Quantum energy of a crystal with the fluorite structure at T = 1/2

An infinite crystal has lattice vectors (0, 2, 2), (2, 0, 2) and (2, 2, 0), with A of mass 1 at (0, 0, 0) and B of mass 2 at (1, 1, 1), (3, 3, 3). Each pair along a unit vector n has energy ½κ(n·(u − u′))² in its displacements, with κ = 4 at distance √3 and κ = 1 at distance 2. With ħ and Boltzmann's constant 1, bound W, the excess of the quantum over the classical mean energy per mode.

Bounds are rounded outwards (lower ones down, upper ones up), and the gaps between them come from the printed numbers.

W is the mean of g = T(y coth y − 1), y = √x, over the eigenvalues x = ω² of D, the matrix of force constants with each row divided by the mass of its site. As a sum of 2Tx/(x + ν²) over Matsubara frequencies ν, g(x) has derivatives of alternating sign. Since (a − b)² ≤ 2a² + 2b² for each spring, x is at most twice the highest ω² of one atom with the rest clamped, so x ≤ 64/3.

Site A has eight springs of 4 to mass 2, so its own block of D has eigenvalues 32/3, 32/3, 32/3 and it adds to tr D² 3×(32/3)² + 8×8 = 1216/3.
Each of the two sites B has four springs of 4 to mass 1 and six springs of 1 to mass 2, so its own block of D has eigenvalues 11/3, 11/3, 11/3 and it adds to tr D² 3×(11/3)² + 4×8 + 6×1/4 = 443/6.

For k = 0, 1, …, the moments mₖ = ⟨xᵏ⟩ begin 1, 6, 553/9, 20261/27, 9369235/972, 366717541/2916. The means of (64/3 − x)xᵏ begin 46/3, 599/9, 15131/27, 6191213/972, 77637833/972.

A Gauss, Radau or Lobatto rule replaces the spectrum by a few weighted nodes with the same moments up to order K, fixing none, one or both ends of x's range as nodes. The others are the roots of a polynomial that is orthogonal under the weight which vanishes at those ends. The rule integrates a Hermite interpolant of g, whose remainder has one sign, so rules with a node at 0 give lower bounds and the others upper bounds.
K = 1: Lobatto gives (23/32) g(0) + (9/32) g(64/3), so W ≥ 0.509.
   Gauss gives g(6), so W ≤ 0.744.
K = 2: Radau gives (229/553) g(0) + (324/553) g(553/54), so W ≥ 0.647.
   Radau gives 0.9023 g(599/138) + (229/2345) g(64/3) ≈ 0.5184 + 0.1767, so W ≤ 0.696.
K = 3: Lobatto gives 0.3482 g(0) + 0.6121 g(8.420) + 0.03965 g(64/3) ≈ 0 + 0.587 + 0.072, so W ≥ 0.659.
   Gauss, from the roots of 2061x² − 30921x + 58889, gives 0.6426 g(2.238) + 0.3574 g(12.76) ≈ 0.210 + 0.461, so W ≤ 0.671.
K = 4: Radau, from the roots of x² − 16.1293x + 40.1083, gives 0.1191 g(0) + 0.5510 g(3.072) + 0.329879 g(13.0577) ≈ 0 + 0.2373 + 0.4319, so W ≥ 0.6692.
   Radau, from the roots of x² − 14.50022x + 26.39107, gives 0.626424 g(2.13415) + 0.3687308 g(12.36607) + 0.004845 g(64/3) ≈ 0.196425 + 0.465108 + 0.008769, so W ≤ 0.6704.

Gaps are relative to the last row's midpoint, W ≈ 0.669.
K | W ≥ | W ≤ | gap/W
5 | 0.66934 | 0.66956 | 0.033%
6 | 0.669465 | 0.669516 | 0.0076%
7 | 0.669479 | 0.669494 | 0.0022%
8 | 0.6694913 | 0.6694928 | 0.00022%
9 | 0.66949151 | 0.66949177 | 3.9×10⁻⁵%
These rules and 12 exact moments took 1 s. The Wigner–Kirkwood series begins with about 1.000000 − 0.6827160 + 0.7940819 − 1.020014 ≈ 0.09135, with growing terms from the second on. Over a range of T, K = 8 gives:
T | W ≥ | W ≤
2 | 0.240050 | 0.240051
1 | 0.433477 | 0.433478
1/2 | 0.669491 | 0.669493
1/4 | 0.86367 | 0.86391
1/8 | 0.9811 | 0.9832

The derivatives of √x alternate too, so the K = 9 rules put the zero-point energy per mode at 1.1024 ≤ ⟨ω⟩/2 ≤ 1.1076.